Is there a gap in a qutrit chain with the moves 01 ↔ 12 and 10 ↔ 11 ↔ 22?

Each site of an infinite chain has the states |0⟩, |1⟩, |2⟩, and H = Σhᵢ, where hᵢ acts on 2 consecutive sites as P₁ + P₂ + P₃, with orthogonal projectors on
P₁: |01⟩ − |12⟩
P₂: |10⟩ − |11⟩ − |22⟩
P₃: the span of |02⟩, |20⟩, |21⟩
Bound Δ, the infimum of the positive spectrum over all finite defects and domain walls between zero-energy states.

All bounds are rounded outwards (lower ones down, upper ones up). The percentage width comes from the printed bounds, as does the percentage after “at least”, which is rounded down.

Up to period 3, the repeating pattern on which no term acts is 0.

Upper bounds. H maps a finite defect in such patterns only to other shapes and positions of it, and any positive level among these is at least Δ (z is the Bloch phase per step, tried at ±1). A search of hundreds of defects for low levels gave these examples:
- …000 2 000… cannot move. On it H = 2.
- …000 1 000… reaches more than 1000 shapes. Keeping 3, 10, 40, 200, 1000 of them, always adding the narrowest neighbour (widths up to 2, 3, 4, 6, 7), and minimizing ⟨H²⟩/⟨H⟩, which ignores zero modes, gives Δ ≤ 0.666, 0.465, 0.398, 0.381, 0.381, the last at z = −1.

On 3 sites, h₁+h₂ splits the strings on which it acts into connected classes:
the 14 strings connected to 001: eigenvalues 0, 0.0188, 0.136, 0.321, 0.449, …
002 (and 1 more with this spectrum): 1
010 011 022 120 121: [[5,−2,−2,−3,0], [−2,5,2,0,−3], [−2,2,8,0,0], [−3,0,0,9,0], [0,−3,0,0,9]]/6, characteristic polynomial (x − 2)(6x² − 12x + 5)(2x² − 4x + 1), eigenvalues (2 − √2)/2, (6 − √6)/6, (6 + √6)/6, (2 + √2)/2, …
020 (and 2 more with this spectrum): 2
201 212: [[3,−1], [−1,3]]/2, eigenvalues 1, 2

Lower bounds. Let εₘ be the least nonzero level of m consecutive terms with open ends. Terms more than 1 apart commute, so their products are ≥ 0, and ‖h‖ ≤ 1. Squaring the block and adding its translates, as Knabe did, then gives Δ ≥ (mεₘ − 1)/(m − 1), which no length below makes positive. More flexibly, a semidefinite program makes Σᵢⱼhᵢhⱼ/(m − |i − j|) − γΣhᵢ/m + Y⊗1 − 1⊗Y ≥ 0 on the block, where Y acts on the excited states of m − 1 terms, within each class of strings that they connect. Over all translates Y cancels and only distant products are missing, so H² ≥ γH and Δ ≥ γ.
m | largest matrix | εₘ ≥ | in the class of | unknowns in Y | γ | seconds
2 | 14 | 0.0188 | 001 | 5 | fails (≈ −0.85) | 0.03
3 | 64 | 0.0386 | 0001 | 114 | 0.163 | 0.1
4 | 218 | 0.0553 | 00001 | 2107 | 0.365 | 5

What mattered at m = 3. Each version of that inequality is limited by a worst block state (uncertified), whose products at distance 0, 1, … add up to about the best γ, in units of its energy. With Y = 0 it has 29, 52, 19% of its energy on successive terms, whereas Y forces equal shares.
version | % of its energy in the leading parts of h | products by distance | γ
Y = 0 | P₂: 47, P₃: 28, P₁: 25 | 1.000, −1.448, 0.045 | none
no products beyond distance 1 | P₁: 49, P₂: 30, P₃: 21 | 1.000, −1.149 | none
full | P₁: 71, P₃: 18, P₂: 11 | 1.000, −0.957, 0.121 | 0.163

So 0.365 ≤ Δ ≤ 0.381, a width of 4.2% of the upper bound. The level ε₄ ≤ 0.0554, with 24, 49, 23, 4% of its energy on successive terms, lies at least 84% below Δ: the ends put it inside the bulk gap.